The spatial extent of CAs⁻ from energy bounds alone

CAs⁻ has a bond of 1.71 Å, with z pointing from C to As. Ĥ is the Coulomb Hamiltonian of 10 electrons (30 more are frozen) in 8 orbitals: 8σ² 9σ² 10σ² 4π⁴ of Hartree–Fock (RHF) in aug-cc-pVDZ, and the 3 virtual combinations closest to the STO-3G space. Its rounded integrals define a finite-basis problem, not the continuum one. Energies are in mEh, with totals counted from E(RHF) = −2271.962 Eh. The Fock levels are 8σ −679, 9σ −349 (60% on As), 10σ −157 (64% on C), 4π −117 (64% on As), 5π 408 (64% on C) and 11σ 739 (55% on As). Percentages are uncertified weights of orbitals on atoms and, below, of vectors in excitations i → a of the RHF determinant (only the largest are listed).

ψ is the lowest of 328 ¹A₁ states (in C₂v), and A is the spatial extent, Σr² over the 10 active electrons, about the centre of nuclear charge (in a₀²). Operators are projected on these states. Enclose ⟨A⟩ in ψ from the concavity of the lowest energy of Ĥ + λA, using a sharp floor under the second level and these trial states, found anew at each λ in fixed orbitals: configuration interaction truncated by excitation rank. Bounds are rounded outwards. Widths are taken from the printed bounds; other table entries, intermediate steps and diagnostics use unrounded values.

As exceptions, the worked example's bounds on ⟨A⟩, its δ, each λ* and ratios quoted in the text come from the printed numbers. The Ritz bound U is rounded up, and Temple's L down.

Shell by shell, RHF gives 2×5.682 (8σ) + 2×9.801 (9σ) + 2×13.071 (10σ) + 4×9.904 (4π) ≈ 96.72. A's spectrum lies between A₋ = 64.1 and A₊ = 109.4. With ψ as a trial state, the lowest ¹A₁ level of Ĥ + λ(A − 96.7) obeys E₀(λ) ≤ E₀(0) + λ(⟨A⟩ − 96.7). So ⟨A⟩ is enclosed by a Ritz bound U ≥ E₀(0) and Temple's L = E − σ²/(β − E) ≤ E₀(±λ), where E and σ are a trial state's mean energy and spread. β is the second level (at λ = 0, 92% 4π → 5π) rounded down, and is proved by an untimed Cholesky factorization after lifting the lowest state. λ is in mEh per a₀².

CISDT (127 functions) has U = −92.5. At λ = 20, L = −113.14 − 102.56²/(68 + 113.14) ≈ −171.3, so ⟨A⟩ ≥ 96.7 + (−171.3 + 92.5)/20 ≈ 92.7. At λ = −50, L = −148.83 − 100.49²/(213 + 148.83) ≈ −176.8, so ⟨A⟩ ≤ 96.7 + (−92.5 + 176.8)/50 ≈ 98.4.
λ | E | σ | β | L | ⟨A⟩
−100 | −293.1 | 76.5 | 187 | −305.4 | ≤ 98.9
−50 | −148.8 | 100 | 213 | −176.8 | ≤ 98.4
−20 | −100.6 | 112 | 186 | −144.2 | ≤ 99.3
−10 | −93.7 | 112 | 168 | −141.3 | ≤ 101.6
0 | −92.6 | 109 | 143 | −143.5 | –
5 | −94.6 | 108 | 128 | −146.7 | ≥ 85.8
10 | −98.5 | 106 | 111 | −151.9 | ≥ 90.7
20 | −113.1 | 103 | 68 | −171.3 | ≥ 92.7
50 | −251.7 | 161 | −263 | none | –
100 | −1092.6 | 248 | −1136 | none | –

Summed over excited states, the uncertified curvature −E₀″(0) is χ = 2×1.23²/369 (63% 4π → 5π) + 2×3.73²/635 (45% 10σ → 11σ) + 2×1.20²/704 (48% 4π² → 5π²) + 2×1.64²/793 (44% 9σ → 11σ) + … ≈ 0.0686. If the uncertainty δ = U − L(0) = 51.0 and χ stayed constant, ±λ would give a width of 2δ/λ + χλ, which is least, 5.3, at λ* = √(102.0/0.0686) ≈ 39. Of the actual 5.7, rounding aside, about 55% comes from the errors of L, 38% from curvature and the rest from the error of U.

For each trial space, trying round λ in a range set by λ*, the excitation gap and A's spread, and with the width in units of 0.246, the distance from RHF's 96.723 to the uncertified true 96.477:
trial | dimension | ms each | δ | λ* | best λ tried | lower | upper | width
RHF | 1 | <0.1 | 880 | 160 | 20, −50 | A₋ | A₊ | 180
CISD | 44 | 0.2 | 80 | 48 | 20, −50 | 87 | 100 | 53
CISDT | 127 | 0.4 | 51 | 39 | 20, −50 | 92.7 | 98.4 | 23
CISDTQ | 251 | 2 | 5.9 | 13 | ±10 | 95.1 | 97.2 | 8.5
CISDTQ5 | 309 | 2 | 0.59 | 4.1 | ±5 | 96.18 | 96.77 | 2.4

From CISDT to CISDTQ5, δ shrinks 86-fold and the width 9.7-fold. Every interval contains the RHF value, 96.723, so the direction of the correlation shift is not decided. Of the uncertified shift, −0.246, changes of occupation (chiefly 9σ −0.016, 10σ −0.025, 4π −0.126, 5π +0.147 and 11σ +0.032) supply −0.331. The other 0.085 is off-diagonal, A_pq times the density matrix, with its largest terms from 4π–5π (4×1.90×0.0380 ≈ 0.29), 10σ–11σ (2×1.71×(−0.0409) ≈ −0.14) and 9σ–11σ (2×1.78×(−0.0157) ≈ −0.056).

Varying C–As, with new orbitals but λ kept near its best value above, CISDTQ5 gives:
C–As | RHF value | β − U | δ | λ | lower | upper
1.50 Å | 87.17 | 306 | 0.39 | ±5 | 86.82 | 87.13
1.71 Å | 96.72 | 241 | 0.59 | ±5 | 96.18 | 96.77
2.00 Å | 111.28 | 173 | 0.99 | ±5 | 110.2 | 111.6
2.30 Å | 127.63 | 122 | 1.9 | 2, −5 | 125.6 | 128.3
2.70 Å | 150.79 | 69 | 2.5 | ±2 | 146.7 | 150.9

So ⟨A⟩ rises at each step from 1.50 Å to 2.70 Å.